Anticommuting sets for the transverse-field Ising model on the complete bipartite graph of 3 + 3 sites

Each site has a spin ½ with Pauli matrices X, Y, Z, and a string is a product of these. Enclose the lowest eigenvalue E₀ of
  H = −Z₁Z₄ − Z₁Z₅ − 4Z₁Z₆ − 4Z₂Z₄ − 2Z₂Z₅ − Z₂Z₆ − Z₃Z₄ − 4Z₃Z₅ − 2Z₃Z₆ − 2X₁ − 2X₂ − 2X₃ − 2X₄ − 2X₅ − 2X₆

Bounds are rounded outwards (lower ones down, upper ones up). Percentages come from the rounded numbers as printed.

Giving each term its own lowest eigenvalue, E₀ ≥ −32. These terms anticommute:
  Z₁Z₄ with X₁, X₄
  Z₁Z₅ with X₁, X₅
  Z₁Z₆ with X₁, X₆
  Z₂Z₄ with X₂, X₄
  Z₂Z₅ with X₂, X₅
  Z₂Z₆ with X₂, X₆
  Z₃Z₄ with X₃, X₄
  Z₃Z₅ with X₃, X₅
  Z₃Z₆ with X₃, X₆
A sum Σ aP of mutually anticommuting strings squares to Σ a², so it is at least −√(Σ a²). Splitting the terms into such groups,
  −2X₁ − Z₁Z₄ ≥ −√(4 + 1) = −√5
  −2X₂ − 2Z₂Z₅ ≥ −√(4 + 4) = −2√2
  −2X₃ − 2Z₃Z₆ ≥ −√(4 + 4) = −2√2
  −2X₄ − 4Z₂Z₄ ≥ −√(4 + 16) = −2√5
  −2X₅ − 4Z₃Z₅ ≥ −√(4 + 16) = −2√5
  −2X₆ − 4Z₁Z₆ ≥ −√(4 + 16) = −2√5
  −Z₃Z₄ − Z₁Z₅ − Z₂Z₆ ≥ −3 (term by term)
and E₀ ≥ −3 − 4√2 − 7√5 ≥ −24.3094.

Putting a = ⟨P⟩ gives Σ⟨P⟩² ≤ 1 on any such set. These inequalities can be added with weights, even where the sets overlap. The weighted sets
  1 × {Z₁Z₄, X₄}
  2 × {Z₂Z₄, X₂}
  2 × {Z₂Z₄, X₄}
  1 × {Z₃Z₄, X₃}
  1 × {Z₁Z₅, X₅}
  1 × {Z₂Z₅, X₂}
  1 × {Z₂Z₅, X₅}
  2 × {Z₃Z₅, X₃}
  2 × {Z₃Z₅, X₅}
  3 × {Z₁Z₆, X₁}
  1 × {Z₁Z₆, X₆}
  1 × {Z₂Z₆, X₆}
  2 × {Z₃Z₆, X₆}
add up to ⟨Z₁Z₄⟩² + ⟨Z₁Z₅⟩² + 4⟨Z₁Z₆⟩² + 4⟨Z₂Z₄⟩² + 2⟨Z₂Z₅⟩² + ⟨Z₂Z₆⟩² + ⟨Z₃Z₄⟩² + 4⟨Z₃Z₅⟩² + 2⟨Z₃Z₆⟩² + 3⟨X₁⟩² + 3⟨X₂⟩² + 3⟨X₃⟩² + 3⟨X₄⟩² + 4⟨X₅⟩² + 4⟨X₆⟩² ≤ 20. By Cauchy–Schwarz, with each squared coupling divided by its coefficient in that sum,
  ⟨H⟩² ≤ 20·(1 + 1 + 16/4 + 16/4 + 4/2 + 1 + 1 + 16/4 + 4/2 + 4/3 + 4/3 + 4/3 + 4/3 + 4/4 + 4/4) = 1640/3,
so E₀ ≥ −23.3810.

For an upper bound, take these blocks side by side (unnormalized, with Z = 1 on ↑):
  6|↑↑⟩ + |↑↓⟩ + |↓↑⟩ on sites 1 and 6, with ⟨X₁⟩ = ⟨X₆⟩ = 6/19, ⟨Z₁⟩ = ⟨Z₆⟩ = 18/19, ⟨Z₁Z₆⟩ = 17/19
  6|↑↑⟩ + |↑↓⟩ + |↓↑⟩ on sites 2 and 4, with ⟨X₂⟩ = ⟨X₄⟩ = 6/19, ⟨Z₂⟩ = ⟨Z₄⟩ = 18/19, ⟨Z₂Z₄⟩ = 17/19
  7|↑↑⟩ + |↑↓⟩ + |↓↑⟩ on sites 3 and 5, with ⟨X₃⟩ = ⟨X₅⟩ = 14/51, ⟨Z₃⟩ = ⟨Z₅⟩ = 49/51, ⟨Z₃Z₅⟩ = 47/51
A term's mean is the product of its parts' means in the blocks. This gives ⟨H⟩ = −(18/19)·(18/19) − (18/19)·(49/51) − 4·(17/19) − 4·(17/19) − 2·(18/19)·(49/51) − (18/19)·(18/19) − (49/51)·(18/19) − 4·(47/51) − 2·(49/51)·(18/19) − 2·(6/19) − 2·(6/19) − 2·(14/51) − 2·(6/19) − 2·(14/51) − 2·(6/19) ≤ −21.7248.

Hence −23.3810 ≤ E₀ ≤ −21.7248, a gap of 7.6% of the trial energy's depth below the spectrum's mean (at 0). Numerically (uncertified) E₀ ≈ −21.8811, so the lower bound has 91% of the slack. In the numerical ground state the sets have Σ⟨P⟩² ≈ 0.88, 0.90, 0.93, 0.88, 0.88, 0.91, 0.91, 0.93, 0.93, 0.93, 0.90, 0.90, 0.91. Equality in the bound would need, among other things, ⟨X₃⟩ ≈ 0.57, ⟨X₂⟩ ≈ 0.57 and ⟨X₁⟩ ≈ 0.57, where that state has 0.31, 0.32 and 0.36.